Weighted cluster bounds for the t–J model on the two-leg ladder at n = 2/3

Spin-½ electrons move on an infinite one-dimensional lattice with sites A and B in each cell, and the operators c are projected so that no site is doubly occupied. Each cell's bonds, with the far end's cell offset in brackets, are of two types:
  α (legs): A–A(1), B–B(1)
  β (rungs): A–B
Each site has three bonds.

  H = Σ_bonds [−t T_ij + J(S_i·S_j − (1/4) n_i n_j)],

with T_ij = Σ_σ (c†_iσ c_jσ + h.c.), n_i = n_i↑ + n_i↓ and S_i the spin at i. Here t = 1 and J = 0.5. There are n = 2/3 electrons per site, or 4/3 per cell, and e is the ground-state energy per site. How well do clusters of 2 to 10 sites bound e from below?

Bounds are rounded outwards (lower ones down, upper ones up), and a tiny safety margin can shift even round values. Unless stated otherwise, gaps and percentages come from the printed numbers.

Single bonds. Sharing each site's terms equally among its bonds writes H − μ Σ n_i, with μ = 1.5, as a sum of two-site operators h.
  α, 2 per cell: h = −T_12 + 0.5 S_1·S_2 − 0.125 n_1 n_2 − 0.5(n_1 + n_2). With N = 0 to 2 electrons the lowest levels are 0, −1.5 and −1.5.
  β, 1 per cell: the same h as α.
A cell has ⟨Σ n_i⟩ = 4/3, so e ≥ [2 × (−1.5) − 1.5 + 1.5 × 4/3]/2 = −1.2500.

Upper bounds come from trial states. Uncorrelated sites, filled at random, have energy −1/12. A Fermi sea with one fixed spin direction on each site (a net spin of 0.33 per site) gives e ≤ −0.6460. Matrix-product states of bond dimension 16, 40 and 100 give e ≤ −0.8142, −0.8256 and −0.8287. A gap is the distance from a lower bound to −0.8287, relative to the energy −1/12 + 0.8287 ≈ 0.7454 gained over the uncorrelated sites.

Anderson's clusters. Averaging a ground state over the lattice's symmetries keeps its energy and gives equivalent terms equal means. All sites are equivalent. So if a cluster operator h has the same total coefficient, for each type of term, as one cell of H − μ Σ n_i, then 2e − (4/3)μ = ⟨h⟩, which is at least the lowest level λ of h over all sectors of particle number and Sᶻ. Each bound has its own best μ, and a cluster's means refer to a mixture of the lowest states of h with the right density. The table gives the lower bound on e when each total is shared equally, and when the shares are optimized. Sites are named by position, so B1 is site B of cell 1.
row | sites | shape | bonds | largest sector | equal weights | optimized | gap | seconds
(a) | A0 B0 A1 | path | 1α 1β | 6 | −1.2849 | −1.2501 | 57% | <0.1
(b) | A0 B0 A1 B1 | 4-ring | 2α 2β | 12 | −1.0153 | −1.0153 | 25% | <0.1
(c) | A0 A1 B1 A2 | star | 2α 1β | 12 | −1.0522 | −1.0367 | 28% | <0.1
(d) | A0 B0 A1 B1 A2 | 4-ring, one dangling site | 3α 2β | 30 | −0.9905 | −0.9589 | 17% | 0.1
(e) | A0 B0 A1 B1 A2 B2 | two 4-rings | 4α 3β | 90 | −0.9557 | −0.9176 | 12% | 0.1
(f) | A0 B0 A1 B1 A2 B2 A3 | two 4-rings, one dangling site | 5α 3β | 210 | −0.9283 | −0.8955 | 9.0% | 0.6
(g) | A0 B0 A1 B1 A2 B2 A3 B3 | three 4-rings | 6α 4β | 560 | −0.9038 | −0.8730 | 5.9% | 0.4
(h) | A0 B0 A1 B1 A2 B2 A3 B3 A4 | three 4-rings, one dangling site | 7α 4β | 1680 | −0.9059 | −0.8669 | 5.1% | 4
(i) | A0 B0 A1 B1 A2 B2 A3 B3 A4 B4 | four 4-rings | 8α 5β | 4200 | −0.8814 | −0.8579 | 3.9% | 3
With equal weights (h) loses to some smaller cluster. Optimized, (g) with 8 sites beats every equal-weight row.

Number the sites as listed, from 1. Row (c) has bonds α 12 24, β 23. Its optimized weights, at μ = 0.79, round to
  h = −2(T_12 + T_24)/2 − T_23 + (S_1·S_2 + S_2·S_4)/2 + 0.5 S_2·S_3 − 0.25(n_1 n_2 + n_2 n_4)/2 − 0.125 n_2 n_3 − 0.44(n_1 + n_4)/2 − 0.92 n_2 − 0.22 n_3.
With 0, 1, 2, … electrons the lowest levels are about 0.00, −2.34, −3.128, −3.126, −2.58. The proved minimum gives e ≥ [−3.1281 + 0.79 × 4/3]/2 ≥ −1.0374. A separate certificate, not shown, has less rounded coefficients, and its own minimum over all particle numbers gives −1.0367.

Row (d) has bonds α 13 24 35, β 12 34. Its optimized weights, at μ = 1.04, round to
  h = −0.83 T_13 − 0.72 T_24 − 0.45 T_35 − 0.43 T_12 − 0.57 T_34 + 0.36 S_1·S_3 + 0.16 S_2·S_4 + 0.48 S_3·S_5 + 0.1 S_1·S_2 + 0.4 S_3·S_4 − 0.02 n_1 n_3 − 0.33 n_2 n_4 + 0.1 n_3 n_5 − 0.075 n_1 n_2 − 0.05 n_3 n_4 − 0.59 n_1 − 0.28 n_2 − 0.75 n_3 − 0.33 n_4 − 0.13 n_5.
The levels are about 0.00, −1.88, −3.07, −3.304, −3.308, −3.10. The proved minimum gives e ≥ [−3.3076 + 1.04 × 4/3]/2 ≥ −0.9605. A separate certificate with less rounded coefficients gives −0.9589.

Row (e) has bonds α 13 24 35 46, β 12 34 56. Its optimized weights, at μ = 0.89, round to
  h = −2(T_13 + T_24 + T_35 + T_46)/4 − 0.52(T_12 + T_56)/2 − 0.48 T_34 + (S_1·S_3 + S_2·S_4 + S_3·S_5 + S_4·S_6)/4 + 0.09(S_1·S_2 + S_5·S_6)/2 + 0.41 S_3·S_4 − 0.25(n_1 n_3 + n_2 n_4 + n_3 n_5 + n_4 n_6)/4 − 0.045(n_1 n_2 + n_5 n_6)/2 − 0.08 n_3 n_4 − 0.85(n_1 + n_2 + n_5 + n_6)/4 − 0.93(n_3 + n_4)/2.
The levels are about 0.00, −1.45, −2.51, −2.87, −3.023, −2.986, −2.78. The proved minimum gives e ≥ [−3.0227 + 0.89 × 4/3]/2 ≥ −0.9181. A separate certificate with less rounded coefficients gives −0.9176.

Row (g) has bonds α 13 24 35 46 57 68, β 12 34 56 78. In its certificate, at μ = 0.53, h is the sum over rows of the coefficient times the average of the operators.
operators | equal share | mean at equal shares (uncertified) | optimized coefficient, rounded
T_ij on α bonds, total −2:
  T_13, T_24, T_57, T_68 | 2/3 | 0.53 | −1.14
  T_35, T_46 | 1/3 | 0.52 | −0.86
T_ij on β bonds, total −1:
  T_12, T_78 | 1/2 | 0.49 | −0.26
  T_34, T_56 | 1/2 | 0.30 | −0.74
S_i·S_j on α bonds, total 1:
  S_1·S_3, S_2·S_4, S_5·S_7, S_6·S_8 | 2/3 | −0.22 | 0.43
  S_3·S_5, S_4·S_6 | 1/3 | −0.08 | 0.57
n_i n_j on α bonds, total −0.25:
  n_1 n_3, n_2 n_4, n_5 n_7, n_6 n_8 | 2/3 | 0.38 | −0.27
  n_3 n_5, n_4 n_6 | 1/3 | 0.36 | 0.02
S_i·S_j on β bonds, total 0.5:
  S_1·S_2, S_7·S_8 | 1/2 | −0.16 | 0.08
  S_3·S_4, S_5·S_6 | 1/2 | −0.02 | 0.42
n_i n_j on β bonds, total −0.125:
  n_1 n_2, n_7 n_8 | 1/2 | 0.41 | −0.01
  n_3 n_4, n_5 n_6 | 1/2 | 0.41 | −0.115
n_i, total −1.06:
  n_1, n_2, n_7, n_8 | 1/2 | 0.68 | −0.16
  n_3, n_4, n_5, n_6 | 1/2 | 0.65 | −0.9
The levels are about 0.00, −1.11, −1.91, −2.21, −2.453, −2.453, −2.452, −2.25, −2.05. The proved minimum gives e ≥ [−2.4532 + 0.53 × 4/3]/2 ≥ −0.8733. A separate certificate with less rounded coefficients gives −0.8730. Equal weights let ⟨T_12⟩ exceed ⟨T_34⟩ by 0.19, and the optimum brings both to about 0.40.

Reweighting (g) gains 0.0308, or 41% of its gap at equal weights. By the unrounded bounds of separate runs, reweighting only S_i·S_j gives 49% of that gain, only T_ij gives 20%, only n_i n_j gives 5% and only n_i gives 2%. Reweighting all but S_i·S_j gives 58%, all but T_ij gives 71%, all but n_i n_j gives over 99% and all but n_i gives 96%.

The gap 0.0443 of (g) splits among the terms of H by the difference of their uncertified means:
term | coefficient per site | mean in the bound | in the best trial state | part of the gap
T_ij on α bonds | −1 | 0.4989 | 0.4566 | 0.042
T_ij on β bonds | −0.5 | 0.4010 | 0.3983 | 0.001
S_i·S_j on α bonds | 0.5 | −0.1566 | −0.1012 | 0.028
n_i n_j on α bonds | −0.125 | 0.3904 | 0.3952 | −0.001
S_i·S_j on β bonds | 0.25 | −0.0831 | −0.1876 | −0.026
n_i n_j on β bonds | −0.0625 | 0.4116 | 0.4180 | −0.0004

Result: −0.8579 ≤ e ≤ −0.8287, a gap of 3.9%. The lower bound comes from row (i), by a separate certificate that is not shown. The best mean-field energy found, −0.6460, is too high by 0.1827 to 0.2119.